Proving the ground-state spin of a ligand-bridged chain of three spin-1 ions, with an extra electron as the hopping varies

The cluster has eight orbitals and 11 electrons, with model parameters in eV:
- ions A, B and C: orbitals d₁ and d₂ at ε = −1; U = 3, J = 0.5
- ligands L and M: orbital p at ε = 0; no interaction
Each atom has Σ εᵢnᵢ + U Σ nᵢ↑nᵢ↓, plus Kanamori's (U − 5J/2)nᵢnⱼ − 2J Sᵢ·Sⱼ + J(c†ᵢ↑c†ᵢ↓cⱼ↓cⱼ↑ + h.c.) for each pair of its orbitals. The hopping −t Σσ (c†ᵢσ cⱼσ + h.c.) has t = 1 for A(d₁)–L(p), B(d₁)–L(p), B(d₁)–M(p) and C(d₁)–M(p).

Let H(λ) be this Hamiltonian with every hopping multiplied by λ. E(S) is the finite model's lowest energy with 11 electrons and total spin S. Which spin is lowest at each point of 0.8 ≤ λ ≤ 2.4?

Lower bounds are rounded down, intervals where the spin is proved are rounded inwards, and those that contain a crossing outwards. Percentages come from the printed intervals.

Values on a grid prove nothing in between, but each E is a minimum of functions linear in λ, and so is concave. It therefore lies above the chord through any two lower bounds, between their points, and below the straight line ⟨H(λ)⟩ of any one trial state, whose slope is that state's hopping energy per unit λ. The lower bounds below come from verified Cholesky factorizations (the numbers of multiplets are 1008 for S = 1/2 and 504 for S = 3/2; 3.0 s in all), and the lines from the lowest state at each point, rounded upwards.

λ | E(1/2) ≥ | line above E(1/2) | E(3/2) ≥ | line above E(3/2) | other spins ≥
0.8 | 1.8878 | 3.1326 − 1.5558λ | 1.9063 | 3.0901 − 1.4796λ | 1.9128
0.9 | 1.7221 | 3.3029 − 1.7563λ | 1.7367 | 3.3853 − 1.8317λ | 1.7710
1 | 1.5366 | 3.4904 − 1.9537λ | 1.5409 | 3.6237 − 2.0827λ | 1.6181
1.03 | 1.4771 | 3.5496 − 2.012λ | 1.4773 | 3.699 − 2.1568λ | 1.5702
1.05 | 1.4365 | 3.5897 − 2.0506λ | 1.4337 | 3.7498 − 2.2057λ | 1.5378
1.2 | 1.1076 | 3.9052 − 2.3312λ | 1.0765 | 4.1364 − 2.5498λ | 1.2831
1.5 | 0.3089 | 4.7952 − 2.9908λ | 0.2268 | 4.8436 − 3.0777λ | 0.7212
1.8 | −0.6492 | 6.5285 − 3.9875λ | −0.7515 | 5.4043 − 3.4198λ | 0.1052
2 | −1.4668 | 6.8977 − 4.1821λ | −1.4523 | 5.7103 − 3.5812λ | −0.3285
2.4 | −3.2035 | 7.5584 − 4.484λ | −2.9337 | 6.2076 − 3.8088λ | −1.2372

The lines above E(1/2) from λ = 2 and 2.4 meet at λ ≈ 2.18847, at a height of −2.2547. The nearest rival chord, under E(3/2), is at −2.1503 there and clears both ends too, so S = 1/2 on that whole interval. Between λ = 2 and 1.8, the chord under E(3/2) minus the line 6.8977 − 4.1821λ above E(1/2) goes from 0.0142 to −0.12142, which gives S = 1/2 from 2 down to 1.9791. Between λ = 1.8 and 2, the chord under E(1/2) minus the line 5.4043 − 3.4198λ above E(3/2) goes from 0.10214 to −0.0315, which gives S = 3/2 from 1.8 up to 1.952. The points were chosen one at a time, each near the middle of a long stretch that was still open. Using every interval's chords and the lines from its two ends, they decide this much:

point added | proved | share of the range left open
0.8 and 2.4 | S = 1/2 on (0.8, 0.81) and (2.22, 2.4) | 88%
1.5 | S = 1/2 on (0.8, 0.82) and (2.13, 2.4); S = 3/2 on (1.41, 1.59) | 71%
1 | S = 1/2 on (0.8, 0.86), (0.97, 1) and (2.13, 2.4); S = 3/2 on (1.37, 1.59) | 64%
1.8 | S = 1/2 on (0.8, 0.86), (0.97, 1) and (2.09, 2.4); S = 3/2 on (1.37, 1.92) | 41%
1.2 | S = 1/2 on (0.8, 0.86), (0.97, 1.01) and (2.09, 2.4); S = 3/2 on (1.13, 1.92) | 25%
2 | S = 1/2 on (0.8, 0.86), (0.97, 1.01) and (1.98, 2.4); S = 3/2 on (1.13, 1.97) | 15%
1.05 | S = 1/2 on (0.8, 0.86), (0.97, 1.02) and (1.98, 2.4); S = 3/2 on (1.04, 1.97) | 8.8%
0.9 | S = 1/2 on (0.8, 1.022) and (1.98, 2.4); S = 3/2 on (1.037, 1.97) | 1.6%
1.03 | S = 1/2 on (0.8, 1.0303) and (1.9791, 2.4); S = 3/2 on (1.0332, 1.9709) | 0.69%

The doublet and the quartet cross somewhere in 1.0303 ≤ λ ≤ 1.0332. At λ = 1.03 their lines' slopes are −2.012 and −2.1568, so raising λ favours the quartet. The quartet and the doublet cross somewhere in 1.9709 ≤ λ ≤ 1.9791. At λ = 2 their lines' slopes are −3.5812 and −4.1821, so raising λ favours the doublet.